Hydrogen in a spherical cavity with a harmonic potential: local-energy bounds

In atomic units, H = −½∇² − 1/r + 0.0002r² acts in the 3D continuum region r < 10, with ψ = 0 at r = 10. Bound E, the second level with ℓ = 2, from both sides. Levels are counted within that sector.

Bounds, including intermediate ones, are rounded outwards (lower ones down, upper ones up). Gaps and shortfalls come from the printed numbers.

The term 0.0002r² is at least 0. Removing the wall at r = 10 lowers every level, to the Coulomb level n = 2 + 2 = 4, so E ≥ −1²/(2·4²) = −0.03125. A share 0.37 of the kinetic energy holds −1/r above its level n = 3, −(1/18)/0.37. The other 0.63 sees the empty cavity, whose second level exceeds 0.4135, so E ≥ 0.63·0.4135 − (1/18)/0.37 ≥ 0.1103. The tangent 1/r ≤ 2/r² + 1/8 turns the empty cavity's Bessel order 5/2 into 3/2. That function's second positive zero exceeds 7.725, so E ≥ 7.725²/200 − 1/8 ≥ 0.1733.

Put r = 10x and write the radial function as r² f(x). On 0 < x < 1,
  Hf = [−x f″ − 6f′ − (20 − 4x³)f]/(200x).
The boundary condition is f(1) = 0. Any such f with one simple node and a bounded local energy e = Hf/f is the second eigenfunction of H − e, with eigenvalue 0, so E lies between the extremes of e. The node is put at x = 15/26. For e to stay finite, f needs f′(0) = −(10/3)f(0) (the cusp), f″(1) = −6f′(1) and f″(15/26) = −(52/5)f′(15/26).

The simplest choice is f = 1149375 − 3831250x + 2370010x² + 4038991x³ − 5659134x⁴ + 1932008x⁵ = (1 − x)(15 − 26x)(76625 − 45975x − 100481x² + 74308x³). Then e = (724081 − 426445x − 294915x² − 45975x³ − 100481x⁴ + 74308x⁵)/(3831250 − 2298750x − 5024050x² + 3715400x³), which is least at x = 1 and greatest near x = 0.70, so −0.311 ≤ E ≤ 0.246.

Degree 6 allows:
  f = (1 − x)(15 − 26x)(1750 − 1050x − 3373x² + 4029x³ − 1235x⁴) = 26250 − 87500x + 37955x² + 171428x³ − 271412x⁴ + 155389x⁵ − 32110x⁶,
  f′ = −87500 + 75910x + 514284x² − 1085648x³ + 776945x⁴ − 192660x⁵,
  f″ = 75910 + 1028568x − 3256944x² + 3107780x³ − 963300x⁴,
  200x·Hf = 1218630x − 4873372x² + 6447272x³ − 2691210x⁴ − 836700x⁵ + 1327912x⁶ − 1085648x⁷ + 621556x⁸ − 128440x⁹,
  e = (40621 − 51415x + 3965x² + 10250x³ − 6746x⁴ + 8058x⁵ − 2470x⁶)/(175000 − 105000x − 337300x² + 402900x³ − 123500x⁴).
Expand both polynomials in x^j(1 − x)^(6 − j):
j | numerator | denominator | ratio
0 | 40621 | 175000 | 0.2321
1 | 192311 | 945000 | 0.2035
2 | 356205 | 1762700 | 0.2021
3 | 324380 | 1503700 | 0.2157
4 | 142959 | 636400 | 0.2246
5 | 27827 | 137500 | 0.2024
6 | 2263 | 12100 | 0.1870
The denominators are positive, so f has no other zero and e is a weighted mean of the ratios. Rows 6 and 0, rounded outwards, prove 0.1870 ≤ E ≤ 0.2322.

Degree 8 does better:
  f = (1 − x)(15 − 26x)(8500 − 5100x − 13624x² + 7961x³ + 12708x⁴ − 13428x⁵ + 3588x⁶) = 127500 − 425000x + 225740x² + 545399x³ − 490005x⁴ − 515462x⁵ + 934776x⁶ − 496236x⁷ + 93288x⁸,
  f′ = −425000 + 451480x + 1636197x² − 1960020x³ − 2577310x⁴ + 5608656x⁵ − 3473652x⁶ + 746304x⁷,
  f″ = 451480 + 3272394x − 5880060x² − 10309240x³ + 28043280x⁴ − 20841912x⁵ + 5224128x⁶,
  200x·Hf = 5339640x − 17604376x² + 7242200x³ + 33873200x⁴ − 50483016x⁵ + 25169900x⁶ − 1737252x⁷ − 3927608x⁸ + 3739104x⁹ − 1984944x¹⁰ + 373152x¹¹,
  e = (88994 − 50156x − 170646x² + 185058x³ − 39772x⁴ − 9979x⁵ + 12708x⁶ − 13428x⁷ + 3588x⁸)/(425000 − 255000x − 681200x² + 398050x³ + 635400x⁴ − 671400x⁵ + 179400x⁶).
Expand both polynomials in x^j(1 − x)^(8 − j):
j | numerator | denominator | ratio
0 | 88994 | 425000 | 0.20940
1 | 661796 | 3145000 | 0.21043
2 | 1970094 | 9433800 | 0.20883
3 | 3091570 | 14755850 | 0.20951
4 | 2799948 | 13232650 | 0.21159
5 | 1496797 | 7101700 | 0.21077
6 | 473585 | 2285100 | 0.20725
7 | 85237 | 404250 | 0.21085
8 | 6367 | 30250 | 0.21048
Rows 6 and 4, rounded outwards, prove 0.20724 ≤ E ≤ 0.21160. Subdivision sharpens that to 0.20939 ≤ E ≤ 0.21051, with e least at x = 0.

The next level in the sector is Δ ≈ 0.319 higher. Polynomials that share a numerical solution's node, near x = 0.5769, are fitted to flatten e about its energy. Checked exactly, they give:
degree | lower | upper | gap/Δ | seconds
7 | 0.202 | 0.216 | 0.044 | 0.01
9 | 0.20965 | 0.21004 | 0.0012 | 0.02
11 | 0.2098228 | 0.2098306 | 2.4e-5 | 0.03
13 | 0.20982649 | 0.20982662 | 4.1e-7 | 0.04

At E ≈ 0.2098 the eigenfunction's series begins 1 − 3.33x + 1.76x² + 4.36x³ − 4.37x⁴ − 2.18x⁵, and f/127500 begins 1 − 3.33x + 1.77x² + 4.28x³ − 3.84x⁴ − 4.04x⁵. The printed f of degree 8 has ⟨r⟩ ≈ 5.626, against 5.626 for the eigenfunction (both uncertified). Its bounds are 0.0035 Δ apart, while its mean energy is only 5.1e-8 Δ above E (from unrounded values). With the node held at 15/26, the fit of degree 13 gives only 0.209814 ≤ E ≤ 0.209840, a gap of 8.2e-5 Δ. The comparison bounds fall short of the best upper bound by 0.76 Δ (free atom), 0.31 Δ (shared kinetic energy) and 0.11 Δ (inverse-square tangent).

Local-energy bounds on the same level with ∂ψ/∂r = −σψ at r = 10:
σ | lower | upper
0 | 0.08016 | 0.08017
0.1 | 0.09272 | 0.09273
1 | 0.15968 | 0.15969
∞ (ψ = 0) | 0.20982 | 0.20983